Glauber dynamics of the three-state Potts model on the sawtooth chain

Every site of the sawtooth chain (each base site has 2 base bonds and 2 slanted bonds; each tip site has 2 slanted bonds) has a colour a, b or c. A configuration's weight has a factor 4/5 per base bond with equal colours, 1/2 per slanted bond with equal colours and 1/2 per a. At rate 1 each site is redrawn given the rest. Bound the generator's least nonzero decay rate Δ, for all large periodic systems whose length is a multiple of 6 cells.

All bounds and ranges are rounded outwards (lower limits down, upper ones up). The percentage width comes from the printed bounds.

Dobrushin's bound. A one-site difference between two coupled copies heals at rate 1. It spreads to a neighbour no faster than its influence, the total variation by which it changes that neighbour's law. So Δ ≥ 1 − Σ influence. Throughout, outside neighbours are treated as independent, even if shared or adjacent, which only adds cases. A site's law, as one neighbour (the partner) changes, with one row for each value of its odds, up to symmetry:
other neighbours | odds a:b:c without the partner | odds if the partner is a, b, c | influence (decimals rounded up)
base site, base bond (largest only):
base a, slanted aa | 1:10:10 | 2:25:25, 1:8:10, 1:10:8 | 2/19
base b, slanted aa | 5:32:40 | 1:8:10, 25:128:200, 5:32:32 | 0.1029
base a, slanted bb | 8:5:20 | 32:25:100, 2:1:5, 8:5:16 | 388/4553
base b, slanted ac | 5:16:10 | 2:8:5, 25:64:50, 5:16:8 | 368/4031
base a, slanted ab | 2:5:10 | 8:25:50, 1:2:5, 2:5:8 | 11/120
base site, slanted bond (largest only):
base aa, slanted a | 4:25:25 | 2:25:25, 8:25:50, 8:50:25 | 25/83
base ab, slanted a | 1:4:5 | 1:8:10, 1:2:5, 2:8:5 | 7/24
base bc, slanted a | 5:16:16 | 5:32:32, 5:8:16, 5:16:8 | 8/29
base bb, slanted a | 25:64:100 | 25:128:200, 25:32:100, 25:64:50 | 0.2773
base aa, slanted b | 16:25:50 | 8:25:50, 32:25:100, 16:25:25 | 0.2582
tip site, slanted bond:
slanted a | 1:4:4 | 1:8:8, 1:2:4, 1:4:2 | 2/7
slanted b | 1:1:2 | 1:2:4, 2:1:4, 1:1:1 | 5/21
Here weighting base and tip sites 7:6 multiplies each term by the neighbour's weight over the site's, and 1 − max(2·2/19 + (12/7)·2/7, (7/3)·25/83) gives Δ ≥ 74/249.

Pairs. Minus the generator is a sum H of projectors hₓ = 1 − (conditional average over site x), which commute unless adjacent, so H² ≥ H + Σ{h,h′} over bonds. Also {h,h′} ≥ −c(th + h′/t) for any t > 0, with c the two sites' maximal correlation given the rest. The largest distinct values:
bond | their odds without each other | joint weights | c²
base | 1:10:10, 1:10:10 | [[2,25,25], [25,200,250], [25,250,200]] | 4/361
base | 1:10:10, 5:32:40 | [[2,16,20], [25,128,200], [25,160,160]] | 0.0107
base | 5:32:40, 5:32:40 | [[25,200,250], [200,1024,1600], [250,1600,1600]] | 0.0104
base | 5:32:40, 5:40:32 | [[5,50,40], [40,256,256], [50,400,256]] | 0.0104
slanted | 4:25:25, 1:4:4 | [[2,16,16], [25,50,100], [25,100,50]] | 50/581
slanted | 1:4:5, 1:4:4 | [[1,8,8], [8,16,32], [10,40,20]] | 0.0822
slanted | 25:64:100, 1:4:4 | [[25,200,200], [128,256,512], [200,800,400]] | 0.0764
slanted | 5:16:16, 1:4:4 | [[5,40,40], [32,64,128], [32,128,64]] | 16/203
So c ≤ 2/19 on base bonds and 0.2934 on slanted bonds. Then weighting base and tip sites 6:5 multiplies each term by the neighbour's weight over the site's, and 1 − max(2·2/19 + (5/3)·0.2934, (12/5)·0.2934) gives Δ ≥ 0.295.

Clusters. A semidefinite program shares the products in H² among the bonds and the connected sets of k sites, so that each set's Σb{h,h′} + Σah is ≥ 0 for every boundary. Then Δ ≥ 1 − Σa, summed over the sets that contain a site.
k | shapes | boundary cases | Δ ≥ (each a constant) | Δ ≥ (each a depends on the neighbours) | unknowns in the latter | seconds
2 | 2 | 225 | 0.298 | 0.415 | 117 | 0.4
3 | 4 | 1818 | 0.575 | 0.603 | 492 | 59
Without the positive products of non-neighbours, k = 3 gives 0.603.

Upper bound. Δ ≤ ⟨H²⟩/⟨H⟩ for any test function. Take Σεₓuₓ, with u = 0, 1, −1 on a, b, c and ε changing sign across slanted bonds only. With dₓ = hₓuₓ, the ratio is 1 + 2Σ_bonds Re(ε*ε′)⟨dd′⟩/Σ_sites |ε|²⟨d²⟩. Each average lies between its extremes over all boundary conditions of a surrounding patch:
patch | ⟨d²⟩ base | ⟨d²⟩ tip | ⟨dd′⟩ base | ⟨dd′⟩ slanted | Δ ≤
7 sites (0.02 s) | 0.667 to 0.672 | 0.686 to 0.689 | 0.0502 to 0.0508 | 0.155 to 0.157 | 0.620
10 sites (0.05 s) | 0.6703 to 0.6707 | 0.686 to 0.688 | 0.0504 to 0.0508 | 0.1557 to 0.1562 | 0.617
12 sites (0.2 s) | 0.6703 to 0.6706 | 0.68675 to 0.68686 | 0.05064 to 0.05067 | 0.15584 to 0.15589 | 0.616
Per cell, the last is 1 + (2·0.05067 − 4·0.15584)/(0.6706 + 0.68686). So 0.603 ≤ Δ ≤ 0.616, a width of 2.1% of the upper bound.